Raising a lower bound for paired electrons, a few operators at a time: two Si–Si σ bonds of trisilane with its Si1–Si2 and Si2–Si3 bonds stretched to 3.50 Å

Trisilane (H₈Si₃, SMILES [SiH3][SiH2][SiH3], with its heavy atoms numbered from the left), with its Si1–Si2 and Si2–Si3 bonds stretched from 2.31 to 3.50 Å. We keep 4 electrons in 4 localized RHF/6-31G orbitals, and freeze the other 46. Filled in the mean field: 1 = σ(Si2–Si3), 2 = σ(Si1–Si2). Empty: 3 = σ*(Si1–Si2), 4 = σ*(Si2–Si3).

We keep only the states in which every orbital is empty or holds a pair (seniority zero), so that each orbital is a pseudospin. Let b_p remove the pair from orbital p, and n_p = b_p†b_p. Operators on different orbitals commute, b_p b_p = 0 and b_p b_p† = 1 − n_p. Then H = Σ ε_p n_p + Σ_(p<q) [V_pq n_p n_q + K_pq (b_p†b_q + b_q†b_p)], where ε is the energy of a pair, V the repulsion of two pairs and K the exchange integral. It is defined by these rounded values, in millihartree, and any others are zero.
ε1 = −1800, ε2 = −1800, ε3 = −1442, ε4 = −1442
V12 = 767, V13 = 756, V14 = 1035, V23 = 1035, V24 = 756, V34 = 754
K12 = 15, K13 = 16, K14 = 91, K23 = 91, K24 = 16, K34 = 13

E₀ is the lowest energy of this H for 2 pairs. Leaving out states can only raise the energy, so a lower bound for this H is not one for the whole active space. ⟨H⟩ is linear in the moments, the expectation values of normal-ordered products. As H is real, we can take the state to be real, so that a product and its adjoint have the same moment. Minimizing ⟨H⟩ over all values of the moments that meet a chosen set of necessary conditions is a semidefinite program, and gives a lower bound (the moment or sum-of-squares hierarchy, or bootstrap).

The conditions that we impose are:
- Products of occupations have the moments of some probability distribution over determinants with 2 pairs. Any other moment has the box bounds ±0.5.
- The square O†O has ⟨O†O⟩ ≥ 0 for every real combination O of the operators in a chosen basis, so that their moment matrix ⟨A†B⟩ is positive semidefinite. The basis can hold products of b, b† and n on up to two orbitals. The matrix has a block for each change in the number of pairs: b (with nb), b† (with nb†), b†b (with 1, n and nn), bb and b†b†. A moment enters the program when it first appears in H or in a condition, so a larger basis can bring new unknowns. So we test a candidate on the known part of its matrix, leaving out the operators whose products with it are new moments.

This H is small enough to diagonalize, so we do that first. To make a trial state, we take the main kets of the exact lowest state, and optimize and round their amplitudes. This trial state, which we don't normalize, gives an upper bound. Its kets list the orbitals that hold a pair.
ψ = 200|1 2⟩ − 49|1 3⟩ − 49|2 4⟩ + 12|3 4⟩ − 3|2 3⟩ − 3|1 4⟩
Its energy is U ≈ −2878.073, and its correlation energy, counted from its first ket, is 45. The orbitals hold 1.89, 1.89, 0.11 and 0.11 electrons. By the gap we mean U minus the lower bound, and by a gain or loss a rise or fall of the lower bound. We also use E₀ to judge our progress and decide when to stop.

We start with these operators in the basis:
Block b†: b1†, b2†, b3†, b4†
The bound is then −2884.65.

At each step we look for single operators or small groups that would rule out the current minimizer, and shortlist them, mainly by cheap estimates that use ψ. We try each candidate by solving again, and keep the one that raises the bound most per operator. Those that we show or work through are picked afterwards: the winner, and a sample that favours large gains and violations. Choices are made before rounding, and ties or very near ties are broken arbitrarily. Gains, losses and computed bounds follow from the rounded gaps, so a very small gain or loss shows as zero. Moments, matrix entries, weights and other diagnostics are each rounded from unrounded values, so they can disagree in the last digits, or show as zero when small. Numbers are computed in floating point unless they are called proved. Proved bounds are rounded outwards, and the windows between them come from the printed numbers, as do percentages. By the minimizer we mean the optimal moments, taken near their analytic centre if they aren't unique.

The dual solution is a certificate: it writes ⟨H⟩ as the bound plus nonnegative terms, such as weighted squares. A term's slack is its value in ψ, so the slacks add up to the gap and show where the bound, or ψ, falls short. In a tight certificate, an operator's square can therefore have a large weight only if the operator nearly annihilates ψ. A certificate's split into squares isn't unique, so squares that we quote in different places can come from different splits.

Step 1. The gap is 6.58. We try 22 candidates.
As a check, we then solve for each operator not yet in block b†, with these gains: n1b2† → 0.00; n2b1† → 0.00; n1b3† → 0.00; n3b1† → 0.07; n1b4† → 0.00; n4b1† → 0.00; n2b3† → 0.00; n3b2† → 0.00; n2b4† → 0.00; n4b2† → 0.07; n3b4† → 3.24; n4b3† → 3.24.
The best of these is also the best of our candidates. We keep n3b4†. The new certificate has n3b4† in the square of n3b4† + 0.25 b3†, with weight 23, and its cross terms with n3b4† supply 12 of the coefficient 26 of ⟨b3†b4⟩ in ⟨H⟩.

Step 2. The gap is 3.34. We try 22 candidates, and show 11.
Terms with most slack, taking at most one from each block: the square of n3b4† + 0.86 b2† + 0.72 b1† + 0.5 b3† + … with weight 22 has 2.9.
(a) The minimizer has ⟨n3b2†b4⟩ = 0.059 (0.00 in ψ; coefficient 0 in ⟨H⟩), ⟨n2⟩ = 0.940, ⟨n3⟩ = 0.060, ⟨n4⟩ = 0.05, ⟨n2n3⟩ = 0, ⟨n2n4⟩ = 0.054, ⟨n3n4⟩ = 0 and ⟨n2n3n4⟩ = 0. For O = n3b4† − 0.7 b2† − 0.6 b4† + 0.6 n2b4†,
⟨O†O⟩ = [⟨n3⟩ − ⟨n3n4⟩] + 0.49[1 − ⟨n2⟩] + 0.36[1 − ⟨n4⟩] + 0.36[⟨n2⟩ − ⟨n2n4⟩] − 1.4⟨n3b2†b4⟩ − 1.2[⟨n3⟩ − ⟨n3n4⟩] + 1.2[⟨n2n3⟩ − ⟨n2n3n4⟩] − 0.72[⟨n2⟩ − ⟨n2n4⟩] = 0.750 (diagonal) − 0.793 (cross terms) = −0.043, against 0.038 in ψ.
Adding n2b4† would bring in the new moments ⟨n2b1†b4⟩ and ⟨n2b3†b4⟩. It gains 2.50.
(b) The minimizer has ⟨b3†b4⟩ = −0.24 (0.01 in ψ; coefficient 26 in ⟨H⟩, counting every term with this moment). For O = n3b4† + n4b3†,
⟨O†O⟩ = [⟨n3⟩ − ⟨n3n4⟩] + [⟨n4⟩ − ⟨n3n4⟩] + 2⟨b3†b4⟩ = 0.06 + 0.05 − 0.48 = −0.37, against 0.12 in ψ.
Adding n4b3† would bring in the new moments ⟨n4b1†b3⟩ and ⟨n4b2†b3⟩. It gains 2.11.
Gains from other candidates: b2†b4 and n3 → 1.07; b2†b4 and n2n3 → 2.62; b3†b1, n3 and b3†b4 → 2.69; n3 and b3†b4 → 2.11; b1, b3 and b4 → 2.81; b2, b3 and b4 → 2.81; b3 and b4 → 2.11; n3b2 and n3b4 → 2.62; b2b3 and b3b4 → 2.62.
We keep n2b4†. To see why n2b4† and b4† go together, note that n2b4†|1 2⟩ = b4†|1 2⟩. So this ket of ψ is annihilated by n2b4† − b4†. Its square averages to 0.053 in ψ, against 0.89 for n2b4† alone. The new certificate has n2b4† in the square of b4† − n3b4† − n2b4† + 0.09 b2†, with weight 278.

If a square averages to −v at the minimizer, forcing it up to zero should raise the bound by about kv²/2, where k is its stiffness. A new operator often gains more than that, since it allows other squares too. One extra solve gives the stiffness of every square: 1/k = gᵀ(∇²Φ)⁻¹g, where g is the gradient of that average with respect to the independent moments, and Φ = −μ Σ log det is the interior-point solver's barrier, summed over the blocks and scalar inequalities, at the central path's point with μ = gap/200. These estimates can be a poor guide, so we leave them out of a step's table, or its set of worked examples, if that has an estimate far above the gap.

Step 3. The gap is 0.844. We try 22 candidates, and show 8.
Terms with most slack: the square of b2† + 0.67 n3b4† + 0.64 b1† + 0.6 n2b4† + … with weight 190 has 0.42.
The minimizer has ⟨b3†b4⟩ = −0.043 (0.01 in ψ; coefficient 26 in ⟨H⟩), ⟨n2⟩ = 0.9426, ⟨n3⟩ = 0.0579, ⟨n2n3⟩ = 0.0004, ⟨n3n4⟩ = 0 and ⟨n2b3†b4⟩ = −0.020. For O = b3† − n2b3† + 0.4 n3b4†,
⟨O†O⟩ = [1 − ⟨n3⟩] + [⟨n2⟩ − ⟨n2n3⟩] + 0.16[⟨n3⟩ − ⟨n3n4⟩] − 2[⟨n2⟩ − ⟨n2n3⟩] + 0.8⟨b3†b4⟩ − 0.8⟨n2b3†b4⟩ = 0.9421 + 0.9422 + 0.0093 − 1.8844 − 0.0344 + 0.0160 = −0.0092, against 0.011 in ψ.
Adding n2b3† would bring in the new moment ⟨n2b1†b3⟩, and give the enlarged matrix the lowest eigenvalue −0.0046, whose eigenvector's square has stiffness 5500, which suggests a gain of 0.058. It gains 0.195.
Other candidates:
add | lowest eigenvector of the enlarged matrix | eigenvalue −v | eigenvector's square in ψ | k | kv²/2 | gain
n2, b2†b3, b2†b4 | 0.7 b2†b4 + 0.7 b2†b3 + 0.2 n2 | −0.028 | 0.0015 | 810 | 0.32 | 0.308
b3†b1, n3, b3†b4 | 0.8 b3†b4 + 0.5 n3 + 0.2 b3†b1 | −0.024 | 0.017 | 520 | 0.15 | 0.200
b3†b2, n3, b3†b4 | 0.8 n3 + 0.5 b3†b4 + 0.2 b3†b2 | −0.027 | 0.017 | 500 | 0.18 | 0.314
b1, b3, b4 | 0.8 b4 + 0.5 b3 + 0.2 b1 | −0.026 | 0.016 | 550 | 0.19 | 0.322
n3b1† | 0.8 n3b1† + 0.5 b1† + 0.2 n3b4† + 0.1 b4† + … | −0.0050 | 0.00071 | 7700 | 0.10 | 0.037
n4b3† | 0.7 n3b4† + 0.5 n2b4† − 0.5 b4† + 0.3 n4b3† + … | −0.0034 | 0.0080 | 4100 | 0.024 | 0.115
b2b3, b3b4 | 0.7 b3b4 − 0.7 b2b3 | −0.0047 | 0.0026 | 11000 | 0.12 | 0.121
We keep n2b3†. Note that n2b3†|1 2⟩ = b3†|1 2⟩. So this ket of ψ is annihilated by n2b3† − b3†. Its square averages to 0.0002 in ψ, against 0.94 for n2b3† alone. The new certificate has n2b3† in the square of n2b3† − 0.93 b3† + 0.28 b2† + 0.06 n2b4† + …, with weight 323, and its cross terms with n2b3† supply all of the coefficient 182 of ⟨b2†b3⟩ in ⟨H⟩.

Step 4. The gap is 0.649. We try 22 candidates, and show 8.
(a) The minimizer has ⟨n2b3†b4⟩ = −0.020 (0.003 in ψ; coefficient 0 in ⟨H⟩), ⟨n1⟩ = 0.94, ⟨n4⟩ = 0.057, ⟨n2n3⟩ = 0.000, ⟨b1†b4⟩ = −0.23 and ⟨n2b1†b3⟩ = −0.03. For O = b4 + n2b3 + 0.3 b1,
⟨O†O⟩ = ⟨n4⟩ + ⟨n2n3⟩ + 0.09⟨n1⟩ + 2⟨n2b3†b4⟩ + 0.6⟨b1†b4⟩ + 0.6⟨n2b1†b3⟩ = 0.057 + 0.000 + 0.085 − 0.040 − 0.138 − 0.018 = −0.054, against 0.0018 in ψ.
Adding b1, b4 and n2b3 would give eigenvalue −0.026 and stiffness 710, so we expect 0.24. They gain 0.352.
(b) The minimizer has ⟨n3b2†b4⟩ = 0.0050 (−0.001 in ψ; coefficient 0 in ⟨H⟩), ⟨n2n4⟩ = 0.0568 (0.0534 in ψ), ⟨n2⟩ = 0.9430, ⟨n3⟩ = 0.0574, ⟨n4⟩ = 0.0568, ⟨n2n3⟩ = 0.0004, ⟨n3n4⟩ = 0, ⟨b2†b4⟩ = −0.025 and ⟨n2n3n4⟩ = 0. For O = n4b2† + 0.5 b4† − 0.5 n3b4† − 0.44 n2b4†,
⟨O†O⟩ = [⟨n4⟩ − ⟨n2n4⟩] + 0.25[1 − ⟨n4⟩] + 0.25[⟨n3⟩ − ⟨n3n4⟩] + 0.1936[⟨n2⟩ − ⟨n2n4⟩] + 0.12⟨b2†b4⟩ − ⟨n3b2†b4⟩ − 0.5[⟨n3⟩ − ⟨n3n4⟩] − 0.44[⟨n2⟩ − ⟨n2n4⟩] + 0.44[⟨n2n3⟩ − ⟨n2n3n4⟩] = 0.4217 (diagonal) − 0.4265 (cross terms) = −0.0048, against 0.0057 in ψ.
Adding n4b2† would bring in the new moments ⟨n4b1†b2⟩ and ⟨n4b2†b3⟩, and give eigenvalue −0.0034 and stiffness 19000, so we expect 0.11. It gains 0.132.
Gains from other candidates: b3†b1, b3†b4 and n2n3 → 0.355; b1, n2b3 and n2b4 → 0.347; b4, n2b1 and n2b3 → 0.355; n2b1, n2b3 and n2b4 → 0.355; n3b1 and n3b4 → 0.025; n3b1† → 0.030.
We keep n4b2†.

Step 5. The gap is 0.517. We try 22 candidates, and show 10.
Terms with most slack: the square of b1† + 0.43 n3b4† + 0.42 n2b4† − 0.18 b4† + … with weight 251 has 0.20.
(a) The minimizer has ⟨b3†b4⟩ = −0.002 (0.007 in ψ; coefficient 26 in ⟨H⟩) and ⟨b2†b4⟩ = −0.029 (−0.014 in ψ; coefficient 32 in ⟨H⟩). For A = b2†b4†, B = b2†b3† and C = b3†b4†,
⟨A†A⟩ = 1 − ⟨n2⟩ − ⟨n4⟩ + ⟨n2n4⟩ = 0.056
⟨A†B⟩ = ⟨b3†b4⟩ − ⟨n2b3†b4⟩ = −0.002, ⟨B†B⟩ = 1 − ⟨n2⟩ − ⟨n3⟩ + ⟨n2n3⟩ = 0.000
⟨A†C⟩ = ⟨b2†b3⟩ − ⟨n4b2†b3⟩ = −0.231, ⟨B†C⟩ = ⟨b2†b4⟩ − ⟨n3b2†b4⟩ = −0.029, ⟨C†C⟩ = 1 − ⟨n3⟩ − ⟨n4⟩ + ⟨n3n4⟩ = 0.89
So O = A + 0.9B + 0.3C has ⟨O†O⟩ = −0.022, against 0.0015 in ψ.
Adding b2†b3†, b2†b4† and b3†b4† would give eigenvalue −0.011 and stiffness 4000, so we expect 0.24. They gain 0.257.
(b) The minimizer has ⟨b1†b2⟩ = 0.015 (0.007 in ψ; coefficient 30 in ⟨H⟩) and ⟨n4⟩ = 0.0576 (0.0568 in ψ). For A = b1†, B = n4b1† and C = b2†,
⟨A†A⟩ = 1 − ⟨n1⟩ = 0.0575
⟨A†B⟩ = ⟨n4⟩ − ⟨n1n4⟩ = 0.05751, ⟨B†B⟩ = ⟨n4⟩ − ⟨n1n4⟩ = 0.0575
⟨A†C⟩ = ⟨b1†b2⟩ = 0.0147, ⟨B†C⟩ = ⟨n4b1†b2⟩ = 0.0071, ⟨C†C⟩ = 1 − ⟨n2⟩ = 0.06
So O = A − B − 0.1C has ⟨O†O⟩ = −0.00094, against 0.00011 in ψ.
Adding n4b1† would bring in the new moments ⟨n4b1†b3⟩ and ⟨n2n4b1†b3⟩, and give eigenvalue −0.00064 and stiffness 470000, so we expect 0.10. It gains 0.127.
(c) The minimizer has ⟨n1n3⟩ = 0.0564 (0.0534 in ψ), ⟨n3⟩ = 0.0573, ⟨n3n4⟩ = 0.001 and ⟨n3b1†b4⟩ = −0.0138. For O = n3b1† + 0.2 n3b4†,
⟨O†O⟩ = [⟨n3⟩ − ⟨n1n3⟩] + 0.04[⟨n3⟩ − ⟨n3n4⟩] + 0.4⟨n3b1†b4⟩ = 0.0009 + 0.0023 − 0.0055 = −0.0023, against 0.00032 in ψ.
Adding n3b1† would bring in the new moments ⟨n3b1†b2⟩, ⟨n3n4b1†b2⟩ and ⟨n2n3b1†b4⟩, and give eigenvalue −0.0054 and stiffness 2500, so we expect 0.036. It gains 0.021.
Gains from other candidates: the constant, b2†b3 and b2†b4 → 0.073; b1†b2 and n1n4 → 0.083; n2, b2†b3 and b2†b4 → 0.222; b3†b1, b3†b4 and n2n3 → 0.266; b1, b4 and n2b3 → 0.258; n1b2† → 0.089; n4b3† → 0.020.
We keep n4b1†.

Step 6. The gap is 0.390. We try 22 candidates, and show 9.
add | eigenvector | −v | in ψ | k | kv²/2 | gain
b1†b2, n1n4 | n1n4 − 0.1 b1†b2 | −0.0011 | 0.00040 | 81000 | 0.049 | 0.096
b1, b4, n2b3 | 0.7 n2b3 + 0.7 b4 + 0.2 b1 | −0.011 | 0.0001 | 1200 | 0.073 | 0.141
n2b1, n2b3, n2b4 | 0.7 n2b4 + 0.6 n2b3 + 0.2 n2b1 | −0.013 | <0.0001 | 410 | 0.035 | 0.156
n1b2† | 0.6 n4b2† + 0.6 n1b2† − 0.5 b2† − 0.09 b1† + … | −0.00035 | 0.00015 | 950000 | 0.058 | 0.098
n2b1† | 0.8 n2b1† + 0.4 b1† + 0.4 n4b1† + 0.2 n2b4† + … | −0.0071 | 0.00031 | 160 | 0.004 | 0.005
n3b2† | 0.8 b2† − 0.5 n3b2† + 0.1 n4b2† − 0.07 n3b4† + … | −0.00060 | 0.00027 | 360000 | 0.065 | 0.093
n4b3† | 0.7 n4b2† + 0.6 b2† + 0.4 n4b3† + 0.1 n4b1† + … | −0.010 | 0.0048 | 31 | 0.002 | 0.004
b1b2, b2b3, b2b4 | 0.7 b2b4 + 0.6 b2b3 + 0.2 b1b2 | −0.013 | <0.0001 | 410 | 0.035 | 0.156
b2†b3†, b3†b4† | b2†b3† + 0.03 b3†b4† | −0.00090 | 0.00027 | 190000 | 0.077 | 0.093
We keep n1b2†. The new certificate has n1b2† in the square of b2† − n1b2† − n4b2† + 0.09 n4b1† + …, with weight 189.

Step 7. The gap is 0.292. We try 22 candidates, and show 10.
(a) The minimizer has ⟨n2b3†b4⟩ = −0.005 (0.003 in ψ; coefficient 0 in ⟨H⟩), ⟨n1n2⟩ = 0.89, ⟨n2n3⟩ = 0.000, ⟨n2n4⟩ = 0.054, ⟨n2b1†b3⟩ = −0.019 and ⟨n2b1†b4⟩ = −0.218. For O = n2b3 + n2b4 + 0.3 n2b1,
⟨O†O⟩ = ⟨n2n3⟩ + ⟨n2n4⟩ + 0.09⟨n1n2⟩ + 2⟨n2b3†b4⟩ + 0.6⟨n2b1†b3⟩ + 0.6⟨n2b1†b4⟩ = 0.0000 + 0.0540 + 0.0801 − 0.0100 − 0.0114 − 0.1308 = −0.0181, against 0.0014 in ψ.
Adding n2b1, n2b3 and n2b4 would give eigenvalue −0.0089 and stiffness 910, so we expect 0.036. They gain 0.146.
(b) The minimizer has ⟨b3†b4⟩ = −0.009 (0.007 in ψ; coefficient 26 in ⟨H⟩). For A = b2†b3†, B = b2†b4† and C = b3†b4†,
⟨A†A⟩ = 1 − ⟨n2⟩ − ⟨n3⟩ + ⟨n2n3⟩ = 0.000
⟨A†B⟩ = ⟨b3†b4⟩ − ⟨n2b3†b4⟩ = −0.005, ⟨B†B⟩ = 1 − ⟨n2⟩ − ⟨n4⟩ + ⟨n2n4⟩ = 0.054
⟨A†C⟩ = ⟨b2†b4⟩ − ⟨n3b2†b4⟩ = −0.019, ⟨B†C⟩ = ⟨b2†b3⟩ − ⟨n4b2†b3⟩ = −0.219, ⟨C†C⟩ = 1 − ⟨n3⟩ − ⟨n4⟩ + ⟨n3n4⟩ = 0.89
So O = A + B + 0.3C has ⟨O†O⟩ = −0.019, against 0.0014 in ψ.
Adding b2†b3†, b2†b4† and b3†b4† would give eigenvalue −0.0092 and stiffness 2500, so we expect 0.11. They gain 0.141.
Gains from other candidates: b1†b2, b1†b3 and n1n4 → 0.029; n2, b2†b3 and b2†b4 → 0.133; b3†b1, b3†b4 and n2n3 → 0.145; b1, b4 and n2b3 → 0.139; n3b1† → 0.000; b1b2, b2b3 and b2b4 → 0.146; b1b4, b2b4 and b3b4 → 0.031; b1†b2†, b1†b4† and b2†b4† → 0.037.
We keep n2b1, n2b3 and n2b4. Note that n2b3|2 3⟩ = n2b1|1 2⟩. These kets have amplitudes −3 and 200 in ψ, so they cancel in n2b3 + 0.015 n2b1. Its square averages to 0 in ψ, against 0.00020 for n2b3 alone. The new certificate has n2b1 in the square of n2b3 + 0.04 n2b4 + 0.025 n2b1, with weight 500.

Step 8. The gap is 0.146. We try 22 candidates, and show 8.
Slack in each block or other part of the certificate, leaving out any that rounds to zero: b† 0.146.
Terms with most slack: the square of b3† + 0.97 b2† − 0.74 n2b3† + 0.2 b4† + … with weight 102 has 0.127.
(a) The minimizer has ⟨n4b1†b3⟩ = 0.0009 (−0.0008 in ψ; coefficient 0 in ⟨H⟩), ⟨n1n4⟩ = 0.0004, ⟨n2n4⟩ = 0.053, ⟨n3n4⟩ = 0.0031, ⟨n4b1†b2⟩ = 0.0048 and ⟨n4b2†b3⟩ = −0.0128. For O = n4b1 − n4b3 − 0.3 n4b2,
⟨O†O⟩ = ⟨n1n4⟩ + ⟨n3n4⟩ + 0.09⟨n2n4⟩ − 2⟨n4b1†b3⟩ − 0.6⟨n4b1†b2⟩ + 0.6⟨n4b2†b3⟩ = 0.0004 + 0.0031 + 0.0048 − 0.0018 − 0.0029 − 0.0077 = −0.0041, against less than 0.00001 in ψ.
Adding n4b1, n4b2 and n4b3 would give eigenvalue −0.0020 and stiffness 21000, so we expect 0.042. They gain 0.127, and separately they gain 0.000, 0.000 and 0.000.
(b) The minimizer has ⟨b3†b4⟩ = −0.001 (0.007 in ψ; coefficient 26 in ⟨H⟩). For A = b4†b3, B = b4†b2 and C = n4,
⟨A†A⟩ = ⟨n3⟩ − ⟨n3n4⟩ = 0.05404
⟨A†B⟩ = ⟨b2†b3⟩ − ⟨n4b2†b3⟩ = −0.2188, ⟨B†B⟩ = ⟨n2⟩ − ⟨n2n4⟩ = 0.889
⟨A†C⟩ = ⟨b3†b4⟩ = −0.0015, ⟨B†C⟩ = ⟨b2†b4⟩ = −0.020, ⟨C†C⟩ = ⟨n4⟩ = 0.057
So O = A + 0.25B + 0.1C has ⟨O†O⟩ = −0.00053, against 0.0014 in ψ.
Adding b4†b2, b4†b3 and n4 would give eigenvalue −0.00049 and stiffness 40000, so we expect 0.005. They gain 0.005.
Gains from other candidates: b1†b2, b1†b3 and n1n4 → 0.026; n2, b2†b3 and b2†b4 → 0.145; b3†b2, n3 and b3†b4 → 0.013; b2, n4b1 and n4b3 → 0.009; b1b4, b2b4 and b3b4 → 0.028; b2†b3†, b2†b4† and b3†b4† → 0.145.
We keep n2, b2†b3 and b2†b4. Note that b2†b3|1 3⟩ = n2|1 2⟩. These kets have amplitudes −49 and 200 in ψ, so they cancel in b2†b3 + 0.24 n2. Its square averages to 0.00004 in ψ, against 0.057 for b2†b3 alone. The new certificate has n2 in the square of b2†b3 + 0.25 n2 + 0.07 b2†b4, with weight 142, and its cross terms with n2 supply 70 of the coefficient 182 of ⟨b2†b3⟩ in ⟨H⟩.

With 12 operators added, the bound is −2878.074 and the gap is 0.001. We stop here, because little is left to gain in this way.

Gains from completing one block: b†b → 0.001; b → 0.001; b† → 0.001; bb → 0.001; b†b† → 0.001.
Putting every allowed operator into the basis would leave a gap of 0.000.

A cheaper search takes the candidate with the highest score per operator at each step, without trying the others. Let −v be the lowest eigenvalue that the candidate's block would have at the minimizer, and s the average in ψ of that eigenvector's square. From the same start, each score picks up to 12 operators, and stops sooner if it finds no candidate that fits. These are its picks, and the gap after each:
By the violation v: n3b4† and n4b3† → 1.228; b3†b2, n3 and b3†b4 → 0.540; n4b2† → 0.499; b2†b4 → 0.427; n3b1† → 0.422; b3†b1 → 0.091; b1†b3 and n1n4 → 0.044; n2n3 → 0.021.
By the relative violation v/(v + s): n3 and b3†b4 → 1.228; b1, b3 and b4 → 0.534; b2 → 0.348; n1b3 → 0.339; n1b2 → 0.311; n1b4† → 0.163; n1b4 → 0.019; n4b2† → 0.018; n4b2 → 0.017.
By their product v²/(v + s): n3b4† and n4b3† → 1.228; b3†b2, n3 and b3†b4 → 0.540; n3b1† → 0.499; b3†b1 → 0.158; b2†b4 → 0.092; n4b1 and n4b3 → 0.045; n2n3 → 0.022; n2b3† → 0.001.
The search above left 0.001 after 12 operators.

For a proof in whole numbers, we take the conditions that we chose, and leave out operators or split blocks wherever that loses little. We then search for whole numbers near their sum-of-squares certificate for 10⟨H⟩, by lattice reduction and simulated annealing. Each Gram matrix Z below is given by its lower triangle. It is positive semidefinite, since in Gaussian elimination every pivot is positive, and so Σ Z_AB ⟨A†B⟩ ≥ 0.

b2†b3: 2169
n2: 533 131
b2†b4: 174 43 22
Pivots: 2169, 0.02, 5.5

n2b3: 3432
n2b4: 216 43
n2b1: 102 14 5
Pivots: 3432, 29, 0.01

b2†: 5294
n4b1†: 305 4748
n4b2†: −3799 −178 3941
n1b2†: −3808 −230 3821 3841
b4†: 562 841 −463 −71 1900
n3b4†: −431 86 431 0 −1670 1673
n2b4†: −483 47 501 71 −1672 1665 1665
n2b3†: 360 0 0 0 148 −89 −168 1259
b3†: 17 0 0 0 −27 −17 67 −1173 1181
b1†: 150 −1119 103 0 69 −86 −61 −102 160 1143
Pivots: 5294, 4730, 1214, 126, 465, 5.6, 5.3, 40, 0.02, 0.15

Subtract the averages of all these from 10⟨H⟩. For example, these coefficients of 10⟨H⟩ split as follows:
⟨b1†b2⟩: 300 = 300 (b†)
⟨b1†b3⟩: 320 = 320 (b†)
⟨b1†b4⟩: 1820 = 1820 (b†)
⟨b2†b3⟩: 1820 = 1066 (b†b) + 754 (b†)
⟨b2†b4⟩: 320 = 86 (b†b) + 234 (b†)
The part of the remainder that has only occupations is −9518 − 13082⟨n1⟩ − 10071⟨n2⟩ − 13741⟨n3⟩ − 11395⟨n4⟩ + 3890⟨n1n2⟩ + 7560⟨n1n3⟩ + 5218⟨n1n4⟩ + 4670⟨n2n3⟩ + 2203⟨n2n4⟩ + 5873⟨n3n4⟩ + 7642⟨n1n2n4⟩ + 3330⟨n2n3n4⟩.
Its values on determinants are −28781 on n1n2, −28781 on n1n3, −28781 on n2n4, −28781 on n3n4, −28777 on n1n4 and −28660 on n2n3.
Every other moment cancels.
So E₀ ≥ −28781/10. The computed bound was −2878.074, so this shorter proof gives up 0.026.

With the trial state, we have proved −2878.100 ≤ E₀ ≤ −2878.073, a window of 0.027, or 0.060% of ψ's correlation energy. Our earlier diagonalization gave E₀ ≈ −2878.0734, so the lower bound is off by 0.0266 and the upper by 0.0004.